A two-dimensional donor in a disc with a harmonic potential and a Robin wall: Temple and Lehmann bounds

In effective atomic units, H = −½∇² − 1/r + 0.005r² acts in the 2D continuum region r < 5, with ∂ψ/∂r = −½ψ at r = 5. States go as e^(imφ). Enclose E, the lowest level with m = −1. Levels are counted within that sector.

Bounds, including intermediate ones, are rounded outwards (lower ones down, upper ones up). Gaps and percentages come from the printed numbers.

If E < ρ ≤ E₂, the second level, then (H − E)(H − ρ) ≥ 0. That gives Temple's E ≥ ⟨H⟩ − variance/(ρ − ⟨H⟩) whenever ⟨H⟩ < ρ. A polynomial with one node whose local energy Hψ/ψ is proved to exceed 0.233 shows that E₂ does too. Rounding down, take ρ = 0.23.

Put r = 5x and write the radial function as r f(x). On 0 < x < 1,
  Hf = [−4x f″ − 12f′ − (40 − 25x³)f]/(200x).
The measure is x³ dx, and f needs f′(1) = −(7/2)f(1). The first three basis functions are
  f₁ = 9 − 7x,  Hf₁ = −(69/50)/x + 7/5 + (9/8)x² − (7/8)x³
  f₂ = 11x − 9x²,  Hf₂ = −(33/50)/x − 19/25 + (9/5)x + (11/8)x³ − (9/8)x⁴
  f₃ = 13x² − 11x³,  Hf₃ = −52/25 + (7/10)x + (11/5)x² + (13/8)x⁴ − (11/8)x⁵
i, j | ⟨fᵢ, fⱼ⟩ | ⟨fᵢ, Hfⱼ⟩ | ⟨Hfᵢ, Hfⱼ⟩
1, 1 | 193/60 | −531/1600 | 40549/320000
1, 2 | 37/15 | −4393/28000 | 64563/616000
2, 2 | 337/168 | −1129/56000 | 114523/1120000
1, 3 | 111/56 | −5251/72000 | 10129993/110880000
2, 3 | 47/28 | 359/7875 | 6930619/65520000
3, 3 | 521/360 | 1093/10080 | 143039/1120000

Alone, f₁ has ⟨H⟩ = −1593/15440 ≈ −0.1032 and variance 0.02875. Subtracting 0.02875/0.3332 ≈ 0.0863 gives E ≥ −0.1895.
The 2×2 secular equation ε² − 0.1180022ε − 0.04870324 ≈ 0 has roots −0.16943 and 0.28745 (rounded up), so E ≤ −0.16943. Lehmann's vector, which maximizes the Temple bound, is near
  f = 2f₁ − f₂ = 18 − 25x + 9x²,
  Hf = −(21/10)/x + 89/25 − (9/5)x + (9/4)x² − (25/8)x³ + (9/8)x⁴,
with ⟨H⟩ = −4839/33640 ≈ −0.14385 and variance 0.01724. Subtracting 0.01724/0.3739 ≈ 0.04611 gives E ≥ −0.1900.
The 3×3 secular equation ε³ − 1.15705ε² + 0.0154364ε + 0.0468681 ≈ 0 has roots −0.18144, 0.23383 and 1.1047 (rounded up), so E ≤ −0.18144. Lehmann's vector is near
  f = 3f₁ − 3f₂ + f₃ = 27 − 54x + 40x² − 11x³,
  Hf = −(54/25)/x + 22/5 − (47/10)x + (223/40)x² − (27/4)x³ + 5x⁴ − (11/8)x⁵,
with ⟨H⟩ = −9545/59192 ≈ −0.1613 and variance 0.01067. Subtracting 0.01067/0.3913 ≈ 0.0273 gives E ≥ −0.1886.

More polynomials close the gap, which is given relative to Δ = E₂ − E ≈ 0.416:
functions | Ritz upper | Temple with Ritz's vector | Lehmann lower | gap/Δ | seconds
1 | −0.103 | −0.190 | −0.190 | 0.21 | 0.001
2 | −0.169 | −0.211 | −0.189 | 0.048 | 0.003
3 | −0.1814 | −0.1888 | −0.1882 | 0.016 | 0.003
4 | −0.18234 | −0.18283 | −0.18266 | 7.7e-4 | 0.004
6 | −0.18237922 | −0.18238001 | −0.18237980 | 1.4e-6 | 0.009
8 | −0.18237924341 | −0.18237924404 | −0.18237924381 | 9.6e-10 | 0.01

At ρ = 0.23, raising the lower bound from −0.1882 to −0.18237924381 closes 86% of the 3-function gap.

The sector's lowest level of H + gr² is concave in g, with slope ⟨r²⟩. Local-energy bounds put it above −0.1816538 at g = 0.0001, above −0.1831064 at g = −0.0001 and below −0.1823792 at g = 0. The two chords give 7.254 ≤ ⟨r²⟩ ≤ 7.272.